Two-photon Rabi model: bounds on ⟨σz⟩

A doublet (σz = ±1, σ₊ = σ₋† = |↑⟩⟨↓|) couples to an untruncated oscillator a. In units of a's quantum,
H = a†a + 0.5σz + 0.3(a² + a†²)(σ₊ + σ₋).
Enclose ⟨σz⟩ in the lowest of the states that H connects to |0,↓⟩ (no quanta).

Bounds are rounded outwards (lower ones down, upper ones up), and pivots are rounded down. Widths come from the printed numbers.

a²σ₊ annihilates |0,↓⟩, and a†²σ₊ and a†²σ₋ alternately generate |0,↓⟩, |2,↑⟩, |4,↓⟩, |6,↑⟩, |8,↓⟩, …. In this chain d(n) = ⟨n|H|n⟩ and β(n) = ⟨n−1|H|n⟩², counting sites from 0.
|4j,↓⟩: d(2j) = 4j − 0.5, β(2j) = 0.09(4j)(4j−1).
|4j+2,↑⟩: d(2j+1) = (4j+2) + 0.5 = 4j + 2.5, β(2j+1) = 0.09(4j+2)(4j+1).
Thus d = −0.5, 2.5, 3.5, 6.5, 7.5, 10.5, 11.5, 14.5, … and β = 0, 0.18, 1.08, 2.7, 5.04, 8.1, 11.88, 16.38, ….

The lowest state is a trial state for H + εσz, whose lowest level therefore obeys E(ε) ≤ E(0) + ε⟨σz⟩. So E(0) is needed from above, and E(±ε) from below. The state ψ = (100, −15, 4, −1) has Σψ² = 10242 and Σdψ² = −5000 + 562.5 + 56 + 6.5 = −4375, and the links subtract 2(1500√0.18 + 60√1.08 + 4√2.7) ≥ 1410.6, so ⟨H⟩ ≤ (−4375 − 1410.6)/10242 ≤ −0.5648. Its own value of σz, (−10000 + 225 − 16 + 1)/10242 ≈ −0.956, is no bound.

For ε = 0.05, d(2j) = 4j − 0.55 and d(2j+1) = 4j + 2.55. For any weight q > 0, a link can lower the energy by at most qψ(n)² + (β/q)ψ(n−1)², by a completed square. So H ≥ diag R, with R(n) = d(n) − q(n) − β(n+1)/q(n+1) and q(0) = 0. The weights q(2j) = 0.8(4j) and q(2j+1) = 0.8(4j+2) give
R(2j) = 4j − 0.55 − 0.8(4j) − 0.1125(4j+1) = 0.35j − 0.6625,
R(2j+1) = 4j + 2.55 − 0.8(4j+2) − 0.1125(4j+3) = 0.35j + 0.6125.
Beyond site 3, R(n) ≥ R(4) = 0.0375 ≥ x = −0.613, so there the pivots of H − x, eliminated inwards by p(n) = d(n) − x − β(n+1)/p(n+1), are at least q(n). From q(4) = 6.4, rounding down:
p(3): 7.163 − 5.04/6.4 → 6.3755
p(2): 4.063 − 2.7/6.3755 → 3.6395
p(1): 3.163 − 1.08/3.6395 → 2.8662
p(0): 0.063 − 0.18/2.8662 → 0.0001
All are positive, so E(0.05) ≥ −0.613.

For ε = −0.05, d(2j) = 4j − 0.45 and d(2j+1) = 4j + 2.45. The same q gives R(2j) = 0.35j − 0.5625 and R(2j+1) = 0.35j + 0.5125. Beyond site 3, R(n) ≥ R(4) = 0.1375 ≥ x = −0.5176, and from q(4) = 6.4:
p(3): 6.9676 − 5.04/6.4 → 6.1801
p(2): 4.0676 − 2.7/6.1801 → 3.6307
p(1): 2.9676 − 1.08/3.6307 → 2.6701
p(0): 0.0676 − 0.18/2.6701 → 0.0001
So E(−0.05) ≥ −0.5176.

Hence ⟨σz⟩ ≥ (−0.613 + 0.5648)/0.05 = −0.964 and ⟨σz⟩ ≤ (−0.5648 + 0.5176)/0.05 = −0.944. With more digits in the energies:
last site kept | ε | lower | upper | width/range of σz
1 | ±0.1 | −1.03 | −0.87 | 0.080
1 | ±0.01 | −1.67 | −0.23 | 0.72
1 | ±0.001 | −8.1 | 6.2 | 7.2
3 | ±0.1 | −0.9578 | −0.9496 | 0.0041
3 | ±0.01 | −0.964 | −0.944 | 0.010
3 | ±0.001 | −1.05 | −0.86 | 0.095
9 | ±0.1 | −0.9570 | −0.9505 | 0.0033
9 | ±0.01 | −0.95427 | −0.95362 | 3.3e-4
9 | ±0.001 | −0.953980 | −0.953915 | 3.3e-5

The curvature −E″(0) ≈ 0.064 adds about 0.064|ε| to the width at small ε, while errors in the energies are divided by |ε|. From the row with last site 9 and ε = ±0.001, −0.953980 ≤ ⟨σz⟩ ≤ −0.953915.